Raising a lower bound a few operators at a time: one Se–H σ bond and one lone pair of the molecule O=[SeH]Cl with the three bonds at Se each 40° out of plane

The molecule ClHOSe (SMILES O=[SeH]Cl), with the three bonds at Se each 40° out of plane. Bond lengths in Å: Se–H 1.52. We keep 4 electrons in 5 localized RHF/def2-SVP orbitals, and freeze the other 56. Filled in the mean field: 1 = σ(Se–H), 2 = p(O). Empty: 3 = σ*(Se–H), 4 = outer π(O–Se), 5 = outer σ(Se–H). Outer orbitals lie beyond the valence shells.

Let a_p and b_p remove an up and a down electron from orbital p, and E_pq = a_p†a_q + b_p†b_q. Then H = Σ h_pq E_pq + ½ Σ (pq|rs) (E_pq E_rs − δ_qr E_ps) is defined by these rounded integrals, with h_pq = h_qp and (pq|rs) = (qp|rs) = (rs|pq). Any others are set to zero. That can drop small repulsion integrals, apart from their mean field, which we add to h. With that and the rounding, this H is only a model of the active space. Energies are in millihartree.
h11 = −1850, h22 = −1741, h33 = −1198, h44 = −564, h55 = −610, h12 = 72, h13 = 11, h14 = 62, h15 = 166, h23 = −26, h24 = 179, h25 = 30, h34 = 15, h35 = 46, h45 = 15
(11|11) = 592, (11|22) = 281, (11|33) = 501, (11|44) = 310, (11|55) = 484, (22|22) = 701, (22|33) = 289, (22|44) = 583, (22|55) = 246, (33|33) = 477, (33|44) = 307, (33|55) = 427, (44|44) = 524, (44|55) = 265, (55|55) = 464
(13|13) = 124, (14|14) = 20, (15|15) = 85, (23|23) = 18, (24|24) = 136, (34|34) = 21, (35|35) = 45, (45|45) = 8
(11|12) = 15, (11|13) = −54, (11|15) = −124, (11|23) = −29, (11|25) = −15, (11|34) = 27, (11|35) = 62, (22|12) = −14, (22|13) = 21, (22|14) = −31, (22|15) = −21, (22|23) = 67, (22|24) = −179, (22|34) = −65, (22|35) = 11, (22|45) = −28, (33|12) = 12, (33|13) = −61, (33|15) = −84, (33|23) = −26, (33|25) = −9, (33|34) = 20, (33|35) = 47, (44|12) = −10, (44|13) = 19, (44|14) = −22, (44|15) = −27, (44|23) = 47, (44|24) = −141, (44|34) = −46, (44|35) = 16, (44|45) = −21, (55|12) = 18, (55|13) = −100, (55|15) = −92, (55|23) = −24, (55|25) = −13, (55|34) = 20, (55|35) = 42
(12|13) = −17, (13|14) = 14, (13|15) = 30, (13|23) = 12, (13|35) = −16, (15|23) = 9, (15|25) = 9, (15|35) = −48, (23|24) = −38, (23|34) = −11, (24|34) = 32, (24|45) = 10

E₀ is the lowest energy of this finite-basis H for 4 electrons with total spin 0. ⟨H⟩ is linear in the moments γ_pq = ⟨E_pq⟩ and Γ(pq|rs) = ⟨E_pq E_rs⟩ − δ_qr γ_ps, the spin-free one- and two-electron reduced density matrices (RDMs). As H is real, we can take the state to be real, with γ_pq = γ_qp and Γ(pq|rs) = Γ(rs|pq) = Γ(qp|sr). Minimizing ⟨H⟩ over all values of the moments that meet a chosen set of necessary conditions is a semidefinite program, and gives a lower bound (the variational 2-RDM method, or bootstrap).

Our operators are the excitations E_pq, the triplet excitations M_pq = √6 b_p†a_q, the singlet pairs S_pq = b_q a_p + b_p a_q, the triplet pairs T_pq = √6 a_q a_p, the hole pairs S† and T†, and c_p = √2 a_p and c†. The square roots only clear fractions. Averaging a state over all directions of its spin leaves γ and Γ unchanged, so we always do so, for trial states too. Then γ and Γ determine the averages of our operators' products. Normal ordering gives
⟨E_pq†E_rs⟩ = δ_pr γ_qs + Γ(qp|rs)
⟨M_pq†M_rs⟩ = 3δ_pr γ_qs − Γ(qp|rs) − 2Γ(qs|rp)
⟨S_pq†S_rs⟩ = Γ(pr|qs) + Γ(ps|qr)
⟨T_pq†T_rs⟩ = Γ(pr|qs) − Γ(ps|qr)
For holes, add 2δ_pq w_rs + 2δ_rs w_pq − δ_ps w_rq − δ_rq w_ps to each Γ(pq|rs), where w = δ − γ.

The N-representability conditions that we impose are:
- Sum rules, two for the number of electrons and one for the total spin: Σ γ_pp = 4, Σ_r Γ(pq|rr) = 3γ_pq and Σ_r Γ(pr|rq) = 0.
- Box bounds: 0 ≤ γ_pp ≤ 2, 0 ≤ Γ(pp|qq) ≤ 4, and any other γ is within ±1 and Γ within ±2.
- ⟨A†A⟩ ≥ 0 for each single operator A above.
- The square O†O has ⟨O†O⟩ ≥ 0 for every real combination O of the operators in a chosen basis, so that their moment matrix ⟨A†B⟩ is positive semidefinite. It has a block for each type of operator, and the constant 1 counts as type E. Complete blocks give the P (S, T), Q (S†, T†) and G (E, M) conditions.

This H is small enough to diagonalize, so we do that first. To make a trial state, we take the main kets of the exact lowest state, and optimize and round their amplitudes. This trial state, which we don't normalize, gives an upper bound. In its kets, pq creates the singlet pair a_p†b_q† + a_q†b_p†, and pp creates a_p†b_p†.
ψ = 1000|11 22⟩ − 103|22 33⟩ − 60|11 44⟩ − 36|22 55⟩ + 24|11 34⟩ + 21|12 33⟩ − 18|11 33⟩ − 10|11 23⟩ − 10|22 34⟩ − 8|22 35⟩ + 7|33 44⟩ − 6|22 44⟩ + 5|12 55⟩ − 3|15 23⟩ + 2|11 25⟩ − 2|11 45⟩ + 2|13 25⟩ − 2|14 33⟩ + 2|44 55⟩ + |11 35⟩ + |12 44⟩ + |14 23⟩
Its energy is U ≈ −4792.781, and its correlation energy, counted from its first ket, is 28. The orbitals hold 1.97, 1.99, 0.03, 0.01 and 0.00 electrons. By the gap we mean U minus the lower bound, and by a gain or loss a rise or fall of the lower bound. We also solve with complete blocks beforehand, and use that bound and E₀ to judge our progress and decide when to stop.

We start with the operators that come nearest to annihilating ψ, those whose ⟨A†A⟩ in ψ is under 0.5 times its average over all states with this number and spin:
Block E: all but the constant, E11, E22, E31, E32, E41, E42, E51 and E52
Block M: all but M31, M32, M41, M42, M51 and M52
Block S: all but S11, S12 and S22
Block S†: all but S33†, S34†, S35†, S44†, S45† and S55†
Block T: all but T12
Block T†: all but T34†, T35† and T45†
Block c: c3, c4, c5
Block c†: c1†, c2†
The bound is then −5981.

At each step we look for single operators or small groups that would rule out the current minimizer, and shortlist them, mainly by cheap estimates that use ψ. We try each candidate by solving again, and keep the one that raises the bound most per operator. Those that we show or work through are picked afterwards: the winner, and a sample that favours large gains and violations. Choices are made before rounding, and ties or very near ties are broken arbitrarily. Gains, losses and computed bounds follow from the rounded gaps, so a very small gain or loss shows as zero. Moments, matrix entries, weights and other diagnostics are each rounded from unrounded values, so they can disagree in the last digits, or show as zero when small. Numbers are computed in floating point unless they are called proved. Proved bounds are rounded outwards, and the windows between them come from the printed numbers, as do percentages. By the minimizer we mean the optimal moments, taken near their analytic centre if they aren't unique.

In tables, O combines the new operators, and perhaps some already in the basis, so that its square has a negative average at the minimizer.

Steps 1 and 2, showing only what we keep:
step | gap | add | O | ⟨O†O⟩ | in ψ | gain
1 | 1188 | S11 | S11 + S33 + S34 | −12 | 3.1 | 614
2 | 574 | S22 | S22 − S34 + S44 | −12 | 3.3 | 445

The dual solution is a certificate: it writes ⟨H⟩ as the bound plus nonnegative terms, such as weighted squares. A term's slack is its value in ψ, so the slacks add up to the gap and show where the bound, or ψ, falls short. In a tight certificate, an operator's square can therefore have a large weight only if the operator nearly annihilates ψ. A certificate's split into squares isn't unique, so squares that we quote in different places can come from different splits.

Step 3. The gap is 129.3. We try 26 candidates, and show 9.
Terms with most slack, taking at most one from each block: 24(2 + Γ(13|23)) has 47; 18(2 + Γ(15|25)) has 36; 18(2 + Γ(15|23)) has 36.
(a) The minimizer has Γ(15|25) = −2 (−0.01 in ψ; coefficient 18 in ⟨H⟩, counting every term with this moment), γ22 = 1.96, γ55 = 0.00, Γ(11|55) = 0.00, Γ(15|51) = 0.00, Γ(22|55) = 0.01 and Γ(25|52) = 0.00. For O = M15 − 0.6 M52,
⟨O†O⟩ = [3γ55 − 2Γ(11|55) − Γ(15|51)] + 0.36[3γ22 − 2Γ(22|55) − Γ(25|52)] + 3.6Γ(15|25) = 0.00 + 2.11 − 7.20 = −5.09, against 2.1 in ψ.
Adding M52 would constrain Γ(15|25) and Γ(15|23), whose box-bound terms have slack 36 + 36 = 72. It gains 48.0.
(b) The minimizer has Γ(11|22) = 3.90, Γ(12|21) = −1.91 and Γ(55|55) = 0.00. For O = S55 + 0.8 S12,
⟨O†O⟩ = 2Γ(55|55) + 0.64[Γ(11|22) + Γ(12|21)] + 3.2Γ(15|25) = 0.00 + 1.27 − 6.40 = −5.13, against 1.2 in ψ.
Adding S12 would constrain Γ(13|23), Γ(15|25) and Γ(15|23), whose box-bound terms have slack 47 + 36 + 36 = 119. It gains 83.6.
Gains from other candidates: E31 → 46.1; E32 → 78.1; E51 → 69.3; M31 → 64.8; M32 → 43.2; S33† → 51.6; S33†, S35† and S55† → 88.4.
We keep S12, which takes a singlet pair from σ(Se–H) and p(O).

Step 4. The gap is 45.7. We try 23 candidates, and show 11.
Terms with most slack: 13(2 + Γ(15|23)) has 25; 5.5(2 − Γ(13|25)) has 11.
(a) The minimizer has Γ(13|25) = 2 (0.01 in ψ; coefficient 0 in ⟨H⟩) and Γ(15|23) = −2 (−0.02 in ψ; coefficient 18 in ⟨H⟩). For A = T12† and B = T35†,
⟨A†A⟩ = 6 − 3γ11 − 3γ22 + Γ(11|22) − Γ(12|21) = 0.01
⟨A†B⟩ = Γ(13|25) − Γ(15|23) = 4, ⟨B†B⟩ = 6 − 3γ33 − 3γ55 + Γ(33|55) − Γ(35|53) = 5.85
So O = A − 0.5B has ⟨O†O⟩ = −2.5, against 1.5 in ψ.
Adding T35† would constrain Γ(15|23) and Γ(13|25), whose box-bound terms have slack 24.9 + 10.8 = 35.7. It gains 33.7.
(b) The minimizer has Γ(13|25) = 2 (0.01 in ψ; coefficient 0 in ⟨H⟩), Γ(15|23) = −2 (−0.02 in ψ; coefficient 18 in ⟨H⟩), Γ(11|22) = 3.90, Γ(12|21) = −1.91, Γ(33|55) = 0.00 and Γ(35|53) = 0. For O = T35 − 0.5 T12,
⟨O†O⟩ = [Γ(33|55) − Γ(35|53)] + 0.25[Γ(11|22) − Γ(12|21)] − [Γ(13|25) − Γ(15|23)] = 0.00 + 1.45 − 4.00 = −2.55, against 1.4 in ψ.
Adding T12 would constrain Γ(15|23) and Γ(13|25), whose box-bound terms have slack 24.9 + 10.8 = 35.7. It gains 35.4.
(c) The minimizer has γ11 = 1.97, γ33 = 0.05, Γ(15|51) = 0.00 and Γ(23|32) = −0.02. For O = E23 + 0.6 E51,
⟨O†O⟩ = [γ33 + Γ(23|32)] + 0.36[γ11 + Γ(15|51)] + 1.2Γ(15|23) = 0.03 + 0.71 − 2.40 = −1.66, against 0.70 in ψ.
Adding E51 would constrain Γ(15|23), whose box-bound term has slack 24.9. It gains 33.6.
Gains from other candidates: E31 → 37.0; E32 → 34.4; E52 → 32.4; M31 → 34.1; M32 → 29.3; M51 → 25.2; M52 → 23.4; S33† → 5.1.
We keep E31, which moves an electron from σ(Se–H) to σ*(Se–H). To see why E13 and E31 go together, note that E13|22 33⟩ = E31|11 22⟩. These kets have amplitudes −103 and 1000 in ψ, so they cancel in E13 + 0.1 E31. Its square averages to 0.0013 in ψ, against 0.022 for E13 alone. The new certificate has E31 in the square of E13 − 0.45 E25 − 0.2 E23 + 0.13 E31 + …, with weight 161, and its cross terms with E31 supply 40 of the coefficient 124 of Γ(13|13) in ⟨H⟩.

If a square averages to −v at the minimizer, forcing it up to zero should raise the bound by about kv²/2, where k is its stiffness. A new operator often gains more than that, since it allows other squares too. One extra solve gives the stiffness of every square: 1/k = gᵀ(∇²Φ)⁻¹g, where g is the gradient of that average with respect to the independent moments, and Φ = −μ Σ log det is the interior-point solver's barrier, summed over the blocks and scalar inequalities, at the central path's point with μ = gap/200. These estimates can be a poor guide, so we leave them out at steps where box bounds account for much of the gap, and out of a step's table, or its set of worked examples, if that has an estimate far above the gap.

Step 5. The gap is 8.65. We try 24 candidates, and show 9.
Slack in each block or other part of the certificate, leaving out any that rounds to zero: E 1.0, M 3.3, S 2.7, S† 1.6, T 0.1.
(a) The minimizer has Γ(11|11) = 1.947 (1.974 in ψ), γ11 = 1.971, γ33 = 0.04, Γ(13|13) = −0.23 and Γ(33|33) = 0.03. For O = S11† + 0.1 S33†,
⟨O†O⟩ = [4 − 4γ11 + 2Γ(11|11)] + 0.01[4 − 4γ33 + 2Γ(33|33)] + 0.4Γ(13|13) = 0.010 + 0.039 − 0.092 = −0.043, against 0.0066 in ψ.
Adding S33† would give the enlarged matrix the lowest eigenvalue −0.049, whose eigenvector's square has stiffness 1900, which suggests a gain of 2.3. It gains 3.10.
(b) The minimizer has Γ(13|31) = −0.008 (−0.003 in ψ; coefficient 124 in ⟨H⟩) and Γ(13|13) = −0.225 (−0.203 in ψ; coefficient 124 in ⟨H⟩). For A = E13, B = E23, C = E31 and D = 1,
⟨A†A⟩ = γ33 + Γ(13|31) = 0.02756
⟨A†B⟩ = Γ(13|32) = 0.00826, ⟨B†B⟩ = γ33 + Γ(23|32) = 0.0103
⟨A†C⟩ = Γ(13|13) = −0.2254, ⟨B†C⟩ = Γ(13|23) = −0.0512, ⟨C†C⟩ = γ11 + Γ(13|31) = 1.963
⟨A†D⟩ = γ13 = −0.0336, ⟨B†D⟩ = γ23 = 0.022, ⟨C†D⟩ = γ13 = −0.034, ⟨D†D⟩ = 1
So O = A − 0.3B + 0.1C + 0.04D has ⟨O†O⟩ = −0.00074, against 0.0032 in ψ.
Adding the constant would give eigenvalue −0.0012 and stiffness 26000, so we expect 0.02. It gains 0.07.
(c) The minimizer has Γ(15|23) = −0.09 (−0.02 in ψ; coefficient 18 in ⟨H⟩) and Γ(13|25) = 0.06 (0.01 in ψ; coefficient 0 in ⟨H⟩). For A = T35 and B = T12,
⟨A†A⟩ = Γ(33|55) − Γ(35|53) = 0.0004
⟨A†B⟩ = Γ(13|25) − Γ(15|23) = 0.154, ⟨B†B⟩ = Γ(11|22) − Γ(12|21) = 5.83
So O = A − 0.03B has ⟨O†O⟩ = −0.0036, against 0.0037 in ψ.
Adding T12 would give eigenvalue −0.0051 and stiffness 85, so we expect less than 0.01. It gains 0.22.
Gains from other candidates: E11 → 0.06; E11 and E22 → 3.69; E32 and E51 → 1.37; M31 → 0.64; M42 → 0.18; S44† → 2.61.
We keep S33†, which puts a singlet pair into σ*(Se–H). Note that S11†|22 33⟩ = S33†|11 22⟩. These kets have amplitudes −103 and 1000 in ψ, so they cancel in S11† + 0.1 S33†. Its square averages to 0.0066 in ψ, against 0.048 for S11† alone. The new certificate has S33† in the square of S11† − 0.35 S13† − 0.25 S15† + 0.11 S33† + …, with weight 99, and its cross terms with S33† supply 43 of the coefficient 124 of Γ(13|13) in ⟨H⟩.

Step 6. The gap is 5.55. We try 27 candidates, and show 7.
The minimizer has Γ(22|22) = 1.963 (1.987 in ψ) and Γ(11|11) = 1.963 (1.974 in ψ). For A = E11, B = E22, C = E33 and D = E44,
⟨A†A⟩ = γ11 + Γ(11|11) = 3.934
⟨A†B⟩ = Γ(11|22) = 3.9214, ⟨B†B⟩ = γ22 + Γ(22|22) = 3.941
⟨A†C⟩ = Γ(11|33) = 0.0077, ⟨B†C⟩ = Γ(22|33) = 0.0461, ⟨C†C⟩ = γ33 + Γ(33|33) = 0.053
⟨A†D⟩ = Γ(11|44) = 0.0170, ⟨B†D⟩ = Γ(22|44) = 0.0011, ⟨C†D⟩ = Γ(33|44) = 0.0079, ⟨D†D⟩ = γ44 + Γ(44|44) = 0.026
So O = A − B + 0.8C − 0.7D has ⟨O†O⟩ = −0.014, against 0.021 in ψ.
Adding E11 and E22 would give eigenvalue −0.011 and stiffness 15000, so we expect 0.91. They gain 1.35, and separately they gain 0.00 and 0.00.
Other candidates:
add | lowest eigenvector of the enlarged matrix | eigenvalue −v | eigenvector's square in ψ | k | kv²/2 | gain
E32, E51 | 0.9 E15 + 0.4 E23 − 0.1 E25 − 0.1 E24 + … | −0.017 | 0.010 | 97 | 0.01 | 1.11
E41 | 0.7 E13 − 0.5 E25 + 0.4 E14 + 0.03 E41 + … | −0.0019 | 0.0023 | 29 | <0.01 | 0.08
M31 | 0.7 M25 + 0.6 M13 + 0.3 M14 − 0.09 M31 + … | −0.013 | 0.0052 | 1900 | 0.16 | 0.31
M42 | 0.6 M24 − 0.6 M23 + 0.2 M22 − 0.07 M42 + … | −0.011 | 0.0069 | 2900 | 0.18 | 0.27
S44† | 0.9 S22† − 0.3 S24† + 0.3 S11† + 0.07 S44† + … | −0.020 | 0.0047 | 9400 | 1.9 | 2.02
T12 | 0.9 T35 − 0.2 T15 − 0.2 T14 − 0.04 T12 + … | −0.0086 | 0.0072 | 250 | 0.01 | 0.42
We keep S44†, which puts a singlet pair into outer π(O–Se). Note that S22†|11 44⟩ = S44†|11 22⟩. These kets have amplitudes −60 and 1000 in ψ, so they cancel in S22† + 0.06 S44†. Its square averages to 0.0059 in ψ, against 0.020 for S22† alone. The new certificate has S44† in the square of S22† − 0.74 S24† + 0.37 S23† + 0.07 S44† + …, with weight 101, and its cross terms with S44† supply 26 of the coefficient 136 of Γ(24|24) in ⟨H⟩.

Step 7. The gap is 3.53. We try 22 candidates, and show 10.
Slack by part: E 0.61, M 0.77, S 0.86, S† 1.08, T 0.21.
Terms with most slack: the square of S11† − 0.45 S13† − 0.34 S22† + 0.3 S24† + … with weight 73 has 0.7; the square of S55 + 0.52 S34 − 0.5 S35 + 0.33 S44 + … with weight 91 has 0.5.
(a) The minimizer has Γ(15|15) = −0.11 (−0.07 in ψ; coefficient 85 in ⟨H⟩). For A = S11†, B = S33† and C = S55†,
⟨A†A⟩ = 4 − 4γ11 + 2Γ(11|11) = 0.042
⟨A†B⟩ = 2Γ(13|13) = −0.398, ⟨B†B⟩ = 4 − 4γ33 + 2Γ(33|33) = 3.94
⟨A†C⟩ = 2Γ(15|15) = −0.21, ⟨B†C⟩ = 2Γ(35|35) = 0.02, ⟨C†C⟩ = 4 − 4γ55 + 2Γ(55|55) = 3.99
So O = A + 0.1B + 0.05C has ⟨O†O⟩ = −0.0090, against 0.0026 in ψ.
Adding S55† would give eigenvalue −0.011 and stiffness 17000, so we expect 1.0. It gains 0.95.
(b) The minimizer has γ15 = −0.011 (0.000 in ψ; coefficient 332 in ⟨H⟩) and Γ(15|15) = −0.11 (−0.07 in ψ; coefficient 85 in ⟨H⟩). For A = M15, B = M11 and C = M51,
⟨A†A⟩ = 3γ55 − 2Γ(11|55) − Γ(15|51) = 0.0128
⟨A†B⟩ = 3γ15 − 3Γ(11|15) = −0.006, ⟨B†B⟩ = 3γ11 − 3Γ(11|11) = 0.02
⟨A†C⟩ = −3Γ(15|15) = 0.322, ⟨B†C⟩ = −3Γ(11|15) = 0.03, ⟨C†C⟩ = 3γ11 − 2Γ(11|55) − Γ(15|51) = 5.91
So O = A + 0.3B − 0.06C has ⟨O†O⟩ = −0.0074, against 0.0043 in ψ.
Adding M51 would give eigenvalue −0.012 and stiffness 3800, so we expect 0.27. It gains 0.59.
Gains from other candidates: E32 → 0.37; E41 → 0.04; E51 → 0.71; M31 → 0.29; M32 → 0.03; M52 → 0.01; S35† → 0.04; T12 → 0.38.
We keep S55†, which puts a singlet pair into outer σ(Se–H).

Step 8. The gap is 2.575. We try 21 candidates.
Slack by part: E 0.50, M 0.54, S 0.62, S† 0.69, T 0.23.
The off-diagonal moments that lower the minimizer's energy most, relative to ψ, are γ15 = −0.007 (0.000 in ψ; coefficient 332 in ⟨H⟩), Γ(11|23) = −0.008 (−0.039 in ψ; coefficient −58 in ⟨H⟩) and Γ(15|23) = −0.11 (−0.02 in ψ; coefficient 18 in ⟨H⟩).
As a check, we then solve for each operator not yet in block E, with these gains: the constant → 0.001; E11 → 0.001; E22 → 0.002; E32 → 0.259; E41 → 0.034; E42 → 0.022; E51 → 0.406; E52 → 0.081.
And for each not yet in block M: M31 → 0.214; M32 → 0.021; M41 → 0.026; M42 → 0.062; M51 → 0.242; M52 → 0.007.
And for each not yet in block S†: S34† → 0.809; S35† → 0.082; S45† → 0.022.
And for each not yet in block T: T12 → 0.390.
The best of these is also the best of our candidates. We keep S34†, which puts a singlet pair into σ*(Se–H) and outer π(O–Se). The new certificate has S34† in the square of S22† − 0.64 S11† − 0.59 S24† − 0.06 S34† + …, with weight 92, and its cross terms with S34† supply −21 of the coefficient −76 of Γ(23|24) in ⟨H⟩.

Step 9. The gap is 1.766. We try 20 candidates, and show 12.
Terms with most slack: the square of E25 − 0.68 E13 + 0.22 E21 − 0.21 E14 + … with weight 75 has 0.25; the square of S35 − 0.63 S44 − 0.25 S55 − 0.21 S15 + … with weight 112 has 0.25.
(a) The minimizer has Γ(15|23) = −0.10 (−0.02 in ψ; coefficient 18 in ⟨H⟩). For A = E23, B = E15, C = E13 and D = E51,
⟨A†A⟩ = γ33 + Γ(23|32) = 0.0052
⟨A†B⟩ = Γ(15|32) = 0.0019, ⟨B†B⟩ = γ55 + Γ(15|51) = 0.0031
⟨A†C⟩ = Γ(13|32) = 0.0076, ⟨B†C⟩ = γ35 + Γ(13|51) = 0.0039, ⟨C†C⟩ = γ33 + Γ(13|31) = 0.023
⟨A†D⟩ = Γ(15|23) = −0.097, ⟨B†D⟩ = Γ(15|15) = −0.086, ⟨C†D⟩ = Γ(13|15) = −0.019, ⟨D†D⟩ = γ11 + Γ(15|51) = 1.97
So O = A + 0.9B − 0.4C + 0.1D has ⟨O†O⟩ = −0.0077, against 0.011 in ψ.
Adding E51 would give eigenvalue −0.0054 and stiffness 57, so we expect 0.001. It gains 0.348.
(b) The minimizer has Γ(11|55) = 0.0023 (0.0002 in ψ) and Γ(15|15) = −0.086 (−0.071 in ψ; coefficient 85 in ⟨H⟩). For A = M15, B = M13 and C = M51,
⟨A†A⟩ = 3γ55 − 2Γ(11|55) − Γ(15|51) = 0.0096
⟨A†B⟩ = 3γ35 − 2Γ(11|35) − Γ(13|51) = 0.010, ⟨B†B⟩ = 3γ33 − 2Γ(11|33) − Γ(13|31) = 0.07
⟨A†C⟩ = −3Γ(15|15) = 0.257, ⟨B†C⟩ = −3Γ(13|15) = 0.06, ⟨C†C⟩ = 3γ11 − 2Γ(11|55) − Γ(15|51) = 5.92
So O = A − 0.1B − 0.04C has ⟨O†O⟩ = −0.0023, against 0.00043 in ψ.
Adding M51 would give eigenvalue −0.0059 and stiffness 520, so we expect 0.009. It gains 0.228.
Gains from other candidates: the constant → 0.014; E11 → 0.013; E32, E42 and E51 → 0.746; E32 and E51 → 0.695; E41 → 0.021; M31 → 0.249; M52 → 0.021; S35† → 0.111; T12 → 0.302; T34† and T35† → 0.004.
We keep E51, which moves an electron from σ(Se–H) to outer σ(Se–H). Note that E15|22 55⟩ = E51|11 22⟩. These kets have amplitudes −36 and 1000 in ψ, so they cancel in E15 + 0.036 E51. Its square averages to 0.00031 in ψ, against 0.0029 for E15 alone.

Step 10. The gap is 1.418. We try 19 candidates, and show 8.
Slack by part: E 0.46, M 0.25, S 0.30, S† 0.26, T 0.15.
(a) The minimizer has Γ(15|23) = −0.06 (−0.02 in ψ; coefficient 18 in ⟨H⟩) and Γ(15|24) = 0.05 (0.00 in ψ; coefficient 0 in ⟨H⟩). For A = E15, B = E51, C = E32 and D = E42,
⟨A†A⟩ = γ55 + Γ(15|51) = 0.0035
⟨A†B⟩ = Γ(15|15) = −0.074, ⟨B†B⟩ = γ11 + Γ(15|51) = 1.97
⟨A†C⟩ = Γ(15|23) = −0.065, ⟨B†C⟩ = Γ(15|32) = 0.00, ⟨C†C⟩ = γ22 + Γ(23|32) = 1.97
⟨A†D⟩ = Γ(15|24) = 0.045, ⟨B†D⟩ = Γ(15|42) = 0.00, ⟨C†D⟩ = Γ(23|42) = 0.00, ⟨D†D⟩ = γ22 + Γ(24|42) = 1.99
So O = A + 0.04B + 0.03C − 0.02D has ⟨O†O⟩ = −0.0024, against 0.0020 in ψ.
Adding E32 and E42 would give eigenvalue −0.0084 and stiffness 1200, so we expect 0.042. They gain 0.398, and separately they gain 0.347 and 0.031.
(b) The minimizer has Γ(15|23) = −0.06 (−0.02 in ψ; coefficient 18 in ⟨H⟩). For A = E15, B = E51 and C = E32,
⟨A†A⟩ = γ55 + Γ(15|51) = 0.0035
⟨A†B⟩ = Γ(15|15) = −0.074, ⟨B†B⟩ = γ11 + Γ(15|51) = 1.97
⟨A†C⟩ = Γ(15|23) = −0.065, ⟨B†C⟩ = Γ(15|32) = 0.00, ⟨C†C⟩ = γ22 + Γ(23|32) = 1.97
So O = A + 0.04B + 0.03C has ⟨O†O⟩ = −0.0014, against 0.0012 in ψ.
Adding E32 would give eigenvalue −0.0036 and stiffness 23000, so we expect 0.15. It gains 0.347.
Gains from other candidates: the constant → 0.030; E22 → 0.032; M31 → 0.107; M32 → 0.038; M51 → 0.099; T12 → 0.146.
We keep E32, which moves an electron from p(O) to σ*(Se–H).

Step 11. The gap is 1.071. We try 20 candidates, and show 6.
add | eigenvector | −v | in ψ | k | kv²/2 | gain
E42 | 0.7 E24 − 0.6 E15 − 0.3 E23 + 0.06 E42 + … | −0.0043 | 0.0015 | 1500 | 0.014 | 0.051
M31 | 0.6 M13 − 0.4 M22 + 0.4 M33 − 0.06 M31 + … | −0.0031 | 0.0013 | 12000 | 0.058 | 0.107
M31, M42 | 0.4 M13 − 0.4 M22 − 0.4 M24 + 0.4 M33 + … | −0.0053 | 0.0030 | 2500 | 0.035 | 0.134
M42, M51 | 0.7 M15 + 0.5 M24 + 0.3 M11 − 0.2 M33 + … | −0.0062 | 0.0022 | 850 | 0.016 | 0.173
M51 | 0.8 M15 + 0.5 M11 − 0.2 M22 − 0.03 M51 + … | −0.0031 | 0.00095 | 21000 | 0.10 | 0.133
S35† | S11† − 0.2 S22† − 0.2 S13† + 0.03 S35† + … | −0.0014 | 0.0010 | 99000 | 0.10 | 0.160
We keep S35†, which puts a singlet pair into σ*(Se–H) and outer σ(Se–H).

Step 12. The gap is 0.911. We try 19 candidates, and show 7.
Slack by part: E 0.29, M 0.16, S 0.21, S† 0.17, T 0.08.
add | eigenvector | −v | in ψ | k | kv²/2 | gain
E22 | 0.8 E15 + 0.4 E23 + 0.2 E13 + 0.014 E22 + … | −0.00046 | 0.0012 | 93000 | 0.010 | 0.029
E41 | 0.7 E25 + 0.4 E13 − 0.3 E23 + 0.04 E41 + … | −0.0018 | 0.0022 | 4100 | 0.007 | 0.035
M31 | 0.6 M13 − 0.5 M22 + 0.4 M33 − 0.06 M31 + … | −0.0032 | 0.0012 | 12000 | 0.061 | 0.091
M42, M51 | 0.6 M15 + 0.6 M24 + 0.3 M11 − 0.3 M33 + … | −0.0069 | 0.0024 | 670 | 0.016 | 0.166
M51 | 0.7 M15 + 0.6 M11 − 0.2 M33 − 0.03 M51 + … | −0.0025 | 0.00091 | 22000 | 0.069 | 0.108
T12 | 0.6 T13 + 0.5 T45 − 0.3 T25 + 0.024 T12 + … | −0.0022 | 0.0024 | 3600 | 0.009 | 0.045
T34† | 0.9 T24† + 0.3 T12† − 0.3 T23† − 0.015 T34† + … | −0.00026 | 0.00080 | 38000 | 0.001 | 0.002
We keep M51, which moves an electron from σ(Se–H) to outer σ(Se–H) and flips its spin. Note that M15|22 55⟩ = −M51|11 22⟩. These kets have amplitudes −36 and 1000 in ψ, so they cancel in M15 − 0.036 M51. Its square averages to 0.00056 in ψ, against 0.0082 for M15 alone.

Step 13. The gap is 0.803. We try 16 candidates, and show 9.
Terms with most slack: the square of E21 + 0.8 E34 + 0.67 E25 − 0.58 E43 + … with weight 8.1 has 0.15; the square of S44 + 0.43 S34 + 0.2 S35 − 0.16 S55 + … with weight 65 has 0.11; the square of S11† − 0.14 S13† + 0.13 S12† + 0.11 S33† + … with weight 186 has 0.08.
(a) The minimizer has γ23 = −0.034 (−0.019 in ψ; coefficient −52 in ⟨H⟩) and Γ(13|22) = −0.008 (0.000 in ψ; coefficient 42 in ⟨H⟩). For A = M22, B = M13, C = M12 and D = M31,
⟨A†A⟩ = 3γ22 − 3Γ(22|22) = 0.00446
⟨A†B⟩ = −2Γ(12|23) − Γ(13|22) = 0.00329, ⟨B†B⟩ = 3γ33 − 2Γ(11|33) − Γ(13|31) = 0.0692
⟨A†C⟩ = −3Γ(12|22) = 0.0155, ⟨B†C⟩ = 3γ23 − 2Γ(11|23) − Γ(12|31) = −0.0006, ⟨C†C⟩ = 3γ22 − 2Γ(11|22) − Γ(12|21) = 0.067
⟨A†D⟩ = −2Γ(12|23) − Γ(13|22) = 0.0033, ⟨B†D⟩ = −3Γ(13|13) = 0.613, ⟨C†D⟩ = −3Γ(12|13) = 0.010, ⟨D†D⟩ = 3γ11 − 2Γ(11|33) − Γ(13|31) = 5.91
So O = A − 0.5B − 0.2C + 0.05D has ⟨O†O⟩ = −0.00092, against 0.00070 in ψ.
Adding M31 would give eigenvalue −0.0032 and stiffness 8700, so we expect 0.045. It gains 0.070.
(b) The minimizer has Γ(14|25) = −0.04 (0.00 in ψ; coefficient 0 in ⟨H⟩). For A = E25, B = E13 and C = E41,
⟨A†A⟩ = γ55 + Γ(25|52) = 0.00085
⟨A†B⟩ = Γ(13|52) = −0.0021, ⟨B†B⟩ = γ33 + Γ(13|31) = 0.023
⟨A†C⟩ = Γ(14|25) = −0.042, ⟨B†C⟩ = Γ(13|14) = −0.03, ⟨C†C⟩ = γ11 + Γ(14|41) = 1.97
So O = A + 0.1B + 0.02C has ⟨O†O⟩ = −0.00035, against 0.00083 in ψ.
Adding E41 would give eigenvalue −0.0015 and stiffness 6400, so we expect 0.007. It gains 0.057.
Gains from other candidates: the constant → 0.012; E42 → 0.055; M31, M32 and M42 → 0.179; M31, M41 and M42 → 0.132; M32 → 0.045; M42 → 0.058; T34† → 0.004.
We keep M31, which moves an electron from σ(Se–H) to σ*(Se–H) and flips its spin.

Step 14. The gap is 0.733. We try 13 candidates, and show 9.
add | eigenvector | −v | in ψ | k | kv²/2 | gain
E11 | 0.6 E13 − 0.5 E25 + 0.5 E15 + 0.007 E11 + … | −0.00014 | 0.0010 | 130000 | 0.001 | 0.007
E41 | 0.7 E25 + 0.5 E13 − 0.4 E23 + 0.03 E41 + … | −0.0012 | 0.0017 | 8200 | 0.006 | 0.037
E42 | 0.7 E24 − 0.7 E15 − 0.3 E23 + 0.06 E42 + … | −0.0039 | 0.0012 | 1600 | 0.012 | 0.035
E52 | 0.5 E15 − 0.5 E13 − 0.4 E35 + 0.019 E52 + … | −0.00041 | 0.0019 | 41000 | 0.003 | 0.021
M32 | 0.5 M33 + 0.4 M15 − 0.3 M22 + 0.023 M32 + … | −0.00055 | 0.00062 | 16000 | 0.002 | 0.014
M32, M42 | 0.7 M24 − 0.5 M13 + 0.4 M15 − 0.3 M23 + … | −0.0065 | 0.0019 | 1000 | 0.021 | 0.109
M41 | 0.7 M13 + 0.4 M14 + 0.3 M33 − 0.015 M41 + … | −0.00088 | 0.0010 | 66000 | 0.026 | 0.041
M52 | 0.7 M15 + 0.4 M55 + 0.3 M25 − 0.01 M52 + … | −0.00051 | 0.00053 | 38000 | 0.005 | 0.015
T12 | 0.7 T13 − 0.4 T35 + 0.3 T45 + 0.017 T12 + … | −0.00093 | 0.00069 | 13000 | 0.006 | 0.022
We keep M32 and M42. The new certificate has M42 in the square of M24 − 0.26 M23 − 0.07 M42 + 0.07 M21 + …, with weight 114, and its cross terms with M42 supply 46 of the coefficient 136 of Γ(24|24) in ⟨H⟩.

With 15 operators added, the bound is −4793.405 and the gap is 0.624. We stop here, because little is left to gain in this way.

To judge what completing one block would gain, we can add up kv²/2 over the negative eigenvectors that it would have at the last minimizer:
block | lowest eigenvalue | Σ kv²/2 | gain
E | −0.0032 | 0.060 | 0.193
M | −0.00073 | 0.023 | 0.042
S† | −0.00012 | 0.002 | 0.005
T | −0.00087 | 0.029 | 0.038
T† | −0.00026 | 0.002 | 0.003
Completing every block, which gives all of P, Q and G, would leave a gap of 0.403. Adding the T1 and T2 conditions as well, ⟨O†O + OO†⟩ ≥ 0 for every cubic O, would leave 0.055.

The sum-of-squares certificate for the conditions that we chose, rounded to rational numbers and verified in exact arithmetic, proves E₀ ≥ −4793.405. These are some of its main squares:
weight | operator | slack
331 | E15 + 0.31 E13 + 0.14 E25 − 0.06 E45 + … | 0.04
182 | S44 − 0.29 S34 + 0.07 S22 + 0.05 S33 + … | 0.05
164 | S11† + 0.12 S12† + 0.11 S33† − 0.1 S13† + … | 0.08
145 | S22† − 0.57 S24† + 0.3 S23† + 0.06 S44† + … | 0.03
115 | M24 − 0.25 M23 − 0.07 M42 + 0.06 M21 + … | 0.07
15 | M13 − 0.73 M22 + 0.46 M11 + 0.42 M25 + … | 0.03
Since E15 takes an electron from the nearly empty outer σ(Se–H), it nearly annihilates ψ, and its square averages to only 0.0029 there.

With the trial state, we have proved −4793.405 ≤ E₀ ≤ −4792.780, a window of 0.625, or 2.2% of ψ's correlation energy. Our earlier diagonalization gave E₀ ≈ −4792.836, so the lower bound is off by 0.569 and the upper by 0.056.